A donor with 19 nuclei, in a field

An electron spin 1/2 has H = 200 Sᶻ + Σ A S·I (model values, MHz) with 1 × ²⁰⁹Bi (I = 9/2, A = 24), 6 × ²⁹Si (I = 1/2, A = 20), 6 × ²⁹Si (I = 1/2, A = 15) and 6 × ²⁹Si (I = 1/2, A = 4). Bound the lowest energy E at M = Sᶻ + Σ Iᶻ = −6, 0 and 10.

Bounds are rounded outwards (lower ones down, upper ones up), and the pieces' minima and the coefficients in Hψ/ψ are rounded down. Gains and percentages come from the printed bounds.

A star of bonds has no sign problem, so by Perron–Frobenius each group's total spin K is maximal in the lowest state, K = (9/2, 3, 3, 3). Give each a piece A S·K + βSᶻ − μm, with m = Sᶻ + Kᶻ. These sum to H − μM if Σβ = 200 + 3μ, and then E ≥ μM + the sum of their minima. Their lower Breit–Rabi levels are −A/4 − μm − ½√(A²(K+½)² + 2Aβm + β²), or AK/2 ± β/2 − μm in the stretched states m = ±(K+½). With μ = 0, β = (73, 65, 49, 13) gives E ≥ −97.850 − 67.500 − 50.741 − 13.500 = −229.591 at every M.

Barta's bound is E ≥ min Hψ/ψ for any ψ > 0, with the off-diagonal elements made negative. View a group as 2K qubits with n up, and take ψ = Π zⁿ. To the diagonal energy, flip-flops add −Σ|A|z(2K − n)/2 with the electron up, and −Σ|A|n/(2z) with it down.

M = −6. The basis state Sᶻ = −1/2, Kᶻ = (7/2, −3, −3, −3) gives E ≤ −(200 + 24×7/2 − 20×3 − 15×3 − 4×3)/2 = −83.5. With μ = −7 the minima are:
  A = 24, β = 74, at m = −1: −6 − 7 − ½√(120² − 3552 + 74²) ≥ −76.883
  A = 20, β = 52, at m = −1/2: −5 − 3.5 − ½√(70² − 1040 + 52²) ≥ −49.010
  A = 15, β = 43, at m = −3/2: −3.75 − 10.5 − ½√(52.5² − 1935 + 43²) ≥ −40.088
  A = 4, β = 10, at m = −7/2 (stretched): 6 − 5 − 24.5 ≥ −23.500
So E ≥ −76.883 − 49.010 − 40.088 − 23.500 + 42 = −147.481. With z = (1.08, 0.76, 0.479, 1), Hψ/ψ is at least:
  electron up, Σn = 7: −208.295 + 24.96n₁ + 17.6n₂ + 11.092n₃ + 4n₄, least at (0, 0, 1, 6): −173.203
  electron down, Σn = 8: 12.5 − 23.112n₁ − 23.158n₂ − 23.158n₃ − 4n₄, least at (0, 6, 2, 0): −172.764
So E ≥ −173.203 by Barta. Diagonalizing 270 states certifies [−132.073, −132.072], with ⟨Kᶻ⟩ ≈ (−0.46, −0.79, −1.57, −2.92).

M = 0. The basis state Sᶻ = −1/2, Kᶻ = (9/2, 2, −3, −3) gives E ≤ −(200 + 24×9/2 + 20×2 − 15×3 − 4×3)/2 = −145.5. With μ = −5.3 the minima are:
  A = 24, β = 68.1, at m = 1: −6 + 5.3 − ½√(120² + 3268.8 + 68.1²) ≥ −75.377
  A = 20, β = 50, at m = 1/2: −5 + 2.65 − ½√(70² + 1000 + 50²) ≥ −48.176
  A = 15, β = 52, at m = −1/2: −3.75 − 2.65 − ½√(52.5² − 780 + 52²) ≥ −40.607
  A = 4, β = 14, at m = −7/2 (stretched): 6 − 7 − 18.55 ≥ −19.550
So E ≥ −75.377 − 48.176 − 40.607 − 19.550 = −183.71. With z = (1.8, 1.8, 1, 1), Hψ/ψ is at least:
  electron up, Σn = 13: −371.9 + 33.6n₁ + 28n₂ + 15n₃ + 4n₄, least at (0, 1, 6, 6): −229.9
  electron down, Σn = 14: 12.5 − 18.667n₁ − 15.556n₂ − 15n₃ − 4n₄, least at (9, 5, 0, 0): −233.283
So E ≥ −233.283 by Barta. Diagonalizing 576 states certifies [−171.218, −171.217], with ⟨Kᶻ⟩ ≈ (2.13, 1.04, 0.09, −2.88).

M = 10. The basis state Sᶻ = −1/2, Kᶻ = (9/2, 3, 3, 0) gives E ≤ −(200 + 24×9/2 + 20×3 + 15×3)/2 = −206.5. With μ = −2 the minima are:
  A = 24, β = 62, at m = 4: −6 + 8 − ½√(120² + 11904 + 62²) ≥ −84.816
  A = 20, β = 57, at m = 5/2: −5 + 5 − ½√(70² + 5700 + 57²) ≥ −58.841
  A = 15, β = 43, at m = 5/2: −3.75 + 5 − ½√(52.5² + 3225 + 43²) ≥ −42.995
  A = 4, β = 32, at m = −1/2: −1 − 1 − ½√(14² − 128 + 32²) ≥ −18.523
So E ≥ −84.816 − 58.841 − 42.995 − 18.523 − 20 = −225.175. With z = (8.2, 10, 13.7, 54.2), Hψ/ψ is at least:
  electron up, Σn = 23: −2765 + 110.4n₁ + 110n₂ + 110.25n₃ + 110.4n₄, least at (9, 6, 6, 2): −229.1
  electron down, Σn = 24: 12.5 − 13.464n₁ − 11n₂ − 8.048n₃ − 2.037n₄, least at (9, 6, 6, 3): −229.075
So E ≥ −229.1 by Barta. Diagonalizing 55 states certifies [−212.2853, −212.2852], with ⟨Kᶻ⟩ ≈ (4.47, 2.98, 2.98, 0.06).

Each bound's distance from the upper end of E's enclosure, relative to that end's gain below the basis state. The last two bounds optimize a log ψ that is quadratic in the n's:
M | gain | pieces | Barta | quadratic, lower | quadratic, upper
−6 | 48.572 | 32% | 85% | −132.20 (0.26%) | −132.072 (<0.01%)
0 | 25.717 | 49% | 241% | −171.91 (2.7%) | −171.214 (0.012%)
10 | 5.7852 | 223% | 291% | −213.77 (26%) | −212.2778 (0.13%)